Three proposed lower bounds for 10 electrons (6 up, 4 down) in a 3D trap

In the 3D continuum and in oscillator units, 10 electrons (6 up, 4 down) have H = Σ (pᵢ² + rᵢ²)/2 + Σ 3/(2rᵢⱼ), with 45 pairs. E is the lowest energy.
Test these claims.
(a) Add a neutralizing ball of radius 3.0. The field's energy is positive, so Σ 1/rᵢⱼ ≥ 0.9·10²/3.0 − Σ rᵢⱼ²/(2·3.0³), and E ≥ 3/2 + (47/2)·√(1 − 15/3.0³) + 135/3.0.
(b) Use 1/r ≥ 3/(2·3.0) − r²/(2·3.0³). Each electron's 9 partners reduce its spring constant by 13.5/3.0³, and the terms rᵢ·rⱼ average to zero, so E ≥ 25·√(1 − 13.5/3.0³) + 101.25/3.0.
(c) Keep 0.4 of the trap with the kinetic energy, which scales the energy without repulsion, 25, and 0.6 with the repulsion, for a classical minimum: E ≥ 25·√0.4 + 0.6^(1/3)·101.25/15^(1/3).

Final and intermediate bounds are rounded outwards (lower ones down, upper ones up) unless marked otherwise, with their coefficients rounded in the safe direction. Gaps come from the printed bounds.

1. A determinant. Fill the unit oscillator's orbitals, labelled by Cartesian quanta: (0,0,0) (1,0,0) (0,1,0) (0,0,1) (1,1,0) (1,0,1) for spin up; (0,0,0) (1,0,0) (0,1,0) (0,0,1) for spin down. The pair distribution follows from the form factors ⟨a|e^(ik·r)|b⟩, quoted without e^(−x/2), where x = k²/2. Each mode contributes the Laguerre polynomial Lₙ(y) on the diagonal, and the squared modulus (m!/n!)y^(n−m)[Lₘ^(n−m)(y)]² between m < n quanta, with y half the square of that component of k.
Averaged over directions, the square of the diagonal form factors' sum is 100 − 200x/3 + 208x²/15 − 32x³/35 + 8x⁴/315.
Exchange removes the sum of all squared moduli, 6 + 5x²/3 + 8x⁴/315 (spin up) and 4 + x² (spin down).
Halving the rest, Σ⟨e^(ik·rᵢⱼ)⟩ = (45 − 100x/3 + 5.6x² − 16x³/35)e^(−x). By Fourier transformation, xʲe^(−x) adds to ⟨rˢ⟩ the Gaussian's value times (−s/2)(1 − s/2)…(j − 1 − s/2).
In Σ⟨1/rᵢⱼ⟩ the powers of x count as 1, 1/2, 3/4, 15/8 times √(2/π), which gives (45 − 50/3 + 4.2 − 6/7)·√(2/π) ≤ 25.274.
No particle can lose a quantum, so the centre of mass is in its ground state, and the relative motion has the oscillator energy 10 + 27/2 = 47/2, half of it kinetic.

2. The upper bound. Stretching only the relative coordinates by t gives ⟨H⟩ ≤ 3/2 + 47/(4t²) + 47t²/4 + 37.911/t. At t = 1.33, E ≤ 57.44.

3. A bound that holds. 1/r is convex in r², so 1/r ≥ 3/(2d) − r²/(2d³) for any d > 0, which leaves a solvable oscillator. The sum of rᵢⱼ² is the particle number times the sum of squared distances from the centre of mass, so only the relative modes soften, to a frequency Ω. Here Ω² = 1 − 15/d³ and the constant is 101.25/d. Filling shells, the relative modes give at least (47/2)Ω. At and near the optimized d:
d = 2.6: Ω = √(1 − 15/2.6³) ≥ 0.3828 and E ≥ 3/2 + (47/2)·0.3828 + 101.25/2.6 ≥ 49.43
d = 2.9: Ω = √(1 − 15/2.9³) ≥ 0.6204 and E ≥ 3/2 + (47/2)·0.6204 + 101.25/2.9 ≥ 50.99
d = 3.6: Ω = √(1 − 15/3.6³) ≥ 0.8237 and E ≥ 3/2 + (47/2)·0.8237 + 101.25/3.6 ≥ 48.98

4. The claims.
(a) comes to 62.16 (rounded down), and is false: the trial state lies at least 4.72 below it. The field's energy includes each electron's own, which has to be made finite by smearing and then subtracted. With balls, that takes off at least 0.9·10^(4/3)/3.0.
(b) comes to about 51.43, which the bounds here don't decide. The argument fails. Σ rᵢ·rⱼ over pairs can be as low as −Σ rᵢ²/2, which replaces 9 by 10 for the relative modes.
(c) comes to 50.43 (rounded down), and is sound. The trap is at least Σ rᵢⱼ²/20, and each of the 45 terms 0.6r²/20 + 3/(2r) is bounded by its own minimum.

Result: 50.99 ≤ E ≤ 57.44. Relative to the trial energy's rise above the free level, 57.44 − 25 = 32.44, the gaps are 19.9% (tangent) and 21.6% (claim (c)).